Extinction rate of a population with splitting and pair annihilation

Each site of an infinite chain is empty (0) or holds a particle (1). Strings of adjacent sites change as follows:
1 → 0 at rate 1
010 → 101 at rate 1.5
11 → 00 at rate 1.5
Bound the gap α above the empty state: the supremum of the rates at which the mean particle number decays exponentially from every finite start.

Bounds are rounded outwards (lower ones down, upper ones up). The percentage width comes from the printed bounds.

Let [w] count the occurrences of a pattern w, with * for any site, and let a prime denote the expected rate of change. Empty sites can be eliminated, as in [10] = [1] − [11]. Then
[1]′ = 0.5[1] − 6[11] + 1.5[111]
[11]′ = −3.5[11] + 3[1*1] − 6[111] − 1.5[1*11] − 1.5[11*1] + 3[1111]
[1*1]′ = 1.5[1] − 3[11] − 5[1*1] + 1.5[111] + 3[1**1] − 1.5[1*11] − 1.5[11*1] − 3[1111] − 1.5[1**11] + 1.5[1*111] − 1.5[11**1] + 1.5[111*1]
[111]′ = −6[111] + 1.5[1*11] + 1.5[11*1] − 6[1111] − 3[11*11] + 3[11111]

Lower bounds. These equations need not close. It is enough to find a combination F, at least a multiple of the particle number, with F′ ≤ −γF in every finite configuration; then α ≥ γ.
- F = [1] has F′ = 0.5[1] − 6[11] + 1.5[111]. On the configurations 1, 11, 101, 111, 1001, 1011, 1101, 1111, −F′/F is −0.50, 2.50, −0.50, 3.00, −0.50, 1.50, 1.50, 3.25. In general −F′ + 0.5F = 4.5[11] + 1.5[011] ≥ 0, which does not show decay.
- F = 50[1] − 36[11] − 22[1*1] + 24[111] = 16[1] + 10[01] + 22[001] + 2[010] has F′ = −8[1] − 108[11] + 2[1*1] + 114[111] − 66[1**1] + 123[1*11] + 123[11*1] − 186[1111] + 33[1**11] − 33[1*111] + 33[11**1] − 72[11*11] − 33[111*1] + 72[11111]. On the configurations 1, 11, 101, 111, 1001, 1011, 1101, 1111, −F′/F is 0.16, 1.94, 0.18, 1.55, 0.82, 0.79, 0.79, 1.35. In general −F′ − 0.16F = 0.12[11] + 22.48[0011] + 2.68[0110] + 33[1001] + 55.48[1100] + 3.32[1111] + 33[00011] + 33[01001] + 1.52[01010] + 4.48[11011] ≥ 0, so α ≥ 0.16.

Upper bounds. Ending the process once its particles span more than 3 sites only speeds the decay. The shapes 1, 11, 101, 111 then have the generator G = [[−2.5,0,1.5,0], [2,−3.5,0,0], [2,0,−5,0], [3,2,1,−6]]. The vector f = (17, 18, 10, 22) has −Gf = (27.5, 29, 16, 35) ≤ 1.62f, so α ≤ 1.62. Widths 2, 4, 6, 9, 12 with f optimized give 2.50, 0.931, 0.632, 0.532, 0.501 (the last in 4 s).

An F with F′ ≥ −γF likewise gives α ≤ γ. Linear programs over the patterns up to each length, verified in integers, give:
length | α ≥ | α ≤ | seconds
1 | fails (≈ −0.50) | 4.00 | 0.2
2 | fails (≈ −0.50) | 1.86 | 0.2
3 | 0.166 | 1.55 | 0.2
4 | 0.247 | 1.11 | 0.2
5 | 0.429 | 0.817 | 0.3
6 | 0.461 | 0.669 | 0.7
8 | 0.481 | 0.552 | 13

So 0.481 ≤ α ≤ 0.501, a width of 4.0% of the upper bound. Of the lengths tried, 3 is the first to prove exponential extinction.